Boundary terms in a cluster bound for the t–J model on a chain with four-rings and five sites per cell at n = 1/2

Spin-½ electrons move on an infinite one-dimensional lattice with sites A, B, C, D and E in each cell, and the operators c are projected so that no site is doubly occupied. Each cell's bonds, with the far end's cell offset in brackets, are of four types:
  α: A–D, B–E(1)
  β: A–E, B–D(1)
  γ: B–E, A–D(1)
  δ: C–D, C–E
Coordination numbers are 3 for A and B, 2 for C, and 4 for D and E.

  H = Σ_bonds [−t T_ij + J(S_i·S_j − (1/4) n_i n_j)],

with T_ij = Σ_σ (c†_iσ c_jσ + h.c.), n_i = n_i↑ + n_i↓ and S_i the spin at i. Here t = 1 and J = 0.4. There are n = 1/2 electrons per site, or 5/2 per cell, and e is the ground-state energy per site.

Take the cluster A0 B0 E0 A1 C1 D1 E1, with sites numbered 1 to 7 in that order. Sites are named by position, so B1 is site B of cell 1. Which equalities between the means of equivalent operators raise its lower bound on e most, once the weights of H's own terms are optimized?

Bounds are rounded outwards (lower ones down, upper ones up). Gaps and percentages come from the printed numbers.

Averaging a ground state over the lattice's symmetries keeps its energy and gives equivalent terms equal means. The equivalent sites are A ~ B and D ~ E. So if a cluster operator h has the same total coefficient, for each type of term, as one cell of H − μ Σ n_i, then 5e − 2.5μ = ⟨h⟩, which is at least the lowest level λ of h over all sectors of particle number and Sᶻ. Each bound has its own best μ, and a cluster's means refer to a mixture of the lowest states of h with the right density. The cluster has the bonds α 27 46, β 13 26 47, γ 16 23, δ 56 57. Equal weights give
  h = −(T_16 + T_23 + T_27 + T_46 + T_56 + T_57) − (2/3)(T_13 + T_26 + T_47) + 0.4(S_1·S_6 + S_2·S_3 + S_2·S_7 + S_4·S_6 + S_5·S_6 + S_5·S_7) − 0.1(n_1 n_6 + n_2 n_3 + n_2 n_7 + n_4 n_6 + n_5 n_6 + n_5 n_7) + (4/15)(S_1·S_3 + S_2·S_6 + S_4·S_7) − (1/15)(n_1 n_3 + n_2 n_6 + n_4 n_7) − μ[(2/3)(n_1 + n_2 + n_3 + n_4 + n_6 + n_7) + n_5],
and e ≥ −0.9583 at μ ≈ −0.16. The largest sector has 210 states. Some of the means that should agree are (uncertified)
  T_27 0.403, T_46 0.596;
  S_2·S_7 −0.014, S_4·S_6 −0.045;
  n_2 n_7 0.199, n_4 n_6 0.154;
  T_13 0.525, T_26 0.428, T_47 0.579;
  S_1·S_3 −0.180, S_2·S_6 −0.087, S_4·S_7 −0.115;
  n_1 n_3 0.250, n_2 n_6 0.208, n_4 n_7 0.168;
  T_16 0.477, T_23 0.712;
  S_1·S_6 −0.016, S_2·S_3 −0.038;
  n_1 n_6 0.223, n_2 n_3 0.139;
  T_56 0.533, T_57 0.703;
  n_5 n_6 0.166, n_5 n_7 0.116;
  n_1 0.561, n_2 0.476, n_4 0.472;
  n_3 0.558, n_6 0.498, n_7 0.497.
The optimized weights, at μ = 0, round to
  h = −0.88 T_27 − 1.12 T_46 − 0.42 T_13 − 1.2 T_26 − 0.38 T_47 − 1.39 T_16 − 0.61 T_23 − 1.44 T_56 − 0.56 T_57 + 0.44 S_2·S_7 + 0.36 S_4·S_6 + 0.12 S_1·S_3 + 0.59 S_2·S_6 + 0.09 S_4·S_7 + 0.28 S_1·S_6 + 0.52 S_2·S_3 + 0.67 S_5·S_6 + 0.13 S_5·S_7 − 0.21 n_2 n_7 + 0.01 n_4 n_6 − 0.39 n_1 n_3 + 0.14 n_2 n_6 + 0.05 n_4 n_7 + 0.23 n_1 n_6 − 0.43 n_2 n_3 − 0.17 n_5 n_6 − 0.03 n_5 n_7 + 0.18 n_1 + 0.05 n_2 − 0.23 n_4 + 0.53 n_3 − 0.37 n_6 − 0.16 n_7.
With 0, 1, 2, … electrons the lowest levels are about 0.00, −2.96, −4.51, −4.609, −4.614, −4.48, −3.89, −2.08. The proved minimum gives e ≥ −4.6142/5 ≥ −0.9229. A separate certificate, not shown, has less rounded coefficients, and its own minimum over all particle numbers gives −0.9224.

Upper bounds come from trial states. Uncorrelated sites, filled at random, have energy −0.04. A Fermi sea with one fixed spin direction on each site (a net spin of 0.25 per site) gives e ≤ −0.6905. Matrix-product states of bond dimension 16, 40 and 100 give e ≤ −0.8488, −0.8590 and −0.8614. A gap is the distance from a lower bound to −0.8614, relative to the energy −0.04 + 0.8614 = 0.8214 gained over the uncorrelated sites.

If operators F and G are equivalent in the lattice, a multiple of F − G may be added to h, and the best one forces ⟨F⟩ = ⟨G⟩. We write S_ij = ½ c†_i σ c_j + h.c. (σ being the Pauli matrices). For the five types of operator whose means disagree most, among simple ones on up to three orbitals, imposing just the most violated relation gives
  T_45 − T_25, with mean 0.154: e ≥ −0.9204;
  n_7 T_45 − n_6 T_25, with mean 0.113: e ≥ −0.9203;
  n_6 T_45 − n_7 T_25, with mean 0.111: e ≥ −0.9205;
  n_2 T_45 − n_4 T_25, with mean 0.075: e ≥ −0.9209;
  S_2·S_5 − S_4·S_5, with mean 0.059: e ≥ −0.9205.
Each step below makes such trials and keeps the best, reoptimizing all coefficients. An arrow is a translation, and ~ another symmetry.
step | F | G | their sites | ⟨F⟩, ⟨G⟩ before | both after | lower bound | its rise as a share of the starting gap
1 | n_7 T_45 | n_6 T_25 | E1 A1 C1 ~ D1 B0 C1 | 0.273, 0.160 | 0.214 | −0.9203 | 3.4%
2 | S_1·S_36 | S_2·S_36 | A0 E0 D1 ~ B0 E0 D1 | −0.065, −0.109 | −0.086 | −0.9184 | 3.1%
3 | S_3·S_12 | S_6·S_12 | E0 A0 B0 ~ D1 A0 B0 | −0.062, −0.117 | −0.114 | −0.9166 | 3.0%
4 | S_7·S_24 | S_6·S_24 | E1 B0 A1 ~ D1 B0 A1 | −0.055, −0.100 | −0.088 | −0.9145 | 3.4%
5 | S_7·S_45 | S_6·S_25 | E1 A1 C1 ~ D1 B0 C1 | −0.130, −0.155 | −0.146 | −0.9137 | 1.3%
6 | S_2·S_16 | S_1·S_23 | B0 A0 D1 ~ A0 B0 E0 | −0.118, −0.139 | −0.118 | −0.9131 | 1.0%
7 | S_4·S_67 | S_2·S_67 | A1 D1 E1 ~ B0 D1 E1 | −0.077, −0.093 | −0.086 | −0.9127 | 0.7%
8 | S_7·S_26 | S_6·S_47 | E1 B0 D1 ~ D1 A1 E1 | −0.092, −0.104 | −0.096 | −0.9123 | 0.7%
9 | n_6 S_1·S_3 | n_3 S_2·S_6 | D1 A0 E0 ~ E0 B0 D1 | −0.030, −0.035 | −0.032 | −0.9122 | 0.2%

Optimizing the weights of H's terms imposes 19 relations and gives −0.9224. Whole families add to that:
family | more relations | lower bound | share of that gap closed
+ S_k·S_ij | 20 | −0.9125 | 16%
+ n_k T_ij | 20 | −0.9153 | 12%
+ n_k S_i·S_j | 20 | −0.9171 | 8.7%
+ T_ij | 1 | −0.9204 | 3.3%
+ S_i·S_j | 1 | −0.9205 | 3.1%
+ n_k n_i n_j | 6 | −0.9210 | 2.3%
+ n_i n_j | 1 | −0.9222 | 0.3%
+ the families on up to two orbitals together | 3 | −0.9200 | 3.9%
+ the families on up to three orbitals together | 69 | −0.9103 | 20%
The single families' largest mismatches at the optimized weights are S_5·S_26 −0.100 against S_5·S_47 −0.157; n_7 T_45 0.273 against n_6 T_25 0.160; n_7 S_2·S_5 −0.003 against n_6 S_4·S_5 −0.030; T_45 0.530 against T_25 0.376; S_2·S_5 −0.057 against S_4·S_5 −0.116; n_2 n_5 n_6 0.053 against n_4 n_5 n_7 0.042; n_2 n_5 0.197 against n_4 n_5 0.184.
The last row took 3 s from a warm start, and the nine chosen relations reach 84% of its gain over their starting point.

The gap 0.0489 of the best bound splits among the terms of H by the difference of their uncertified means:
term | coefficient per site | mean in the bound | in the best trial state | part of the gap
T_ij on α bonds | −0.4 | 0.4817 | 0.4264 | 0.0221
S_i·S_j on α bonds | 0.16 | −0.0386 | −0.0468 | −0.0013
T_ij on β bonds | −0.4 | 0.4965 | 0.5094 | −0.0052
S_i·S_j on β bonds | 0.16 | −0.0875 | −0.1121 | −0.0039
T_ij on γ bonds | −0.4 | 0.5424 | 0.4567 | 0.0343
S_i·S_j on γ bonds | 0.16 | −0.0286 | −0.0202 | 0.0013
T_ij on δ bonds | −0.4 | 0.5837 | 0.5818 | 0.0008
S_i·S_j on δ bonds | 0.16 | −0.0740 | −0.0650 | 0.0014
Four smaller terms, not listed, make up −0.0007. These approximate parts add up to 0.0488.

Result: −0.9103 ≤ e ≤ −0.8614, a gap of 6.0%. The lower bound comes from adding the families on up to three orbitals together, by a separate certificate that is not shown. The best mean-field energy found, −0.6905, is too high by 0.1709 to 0.2198.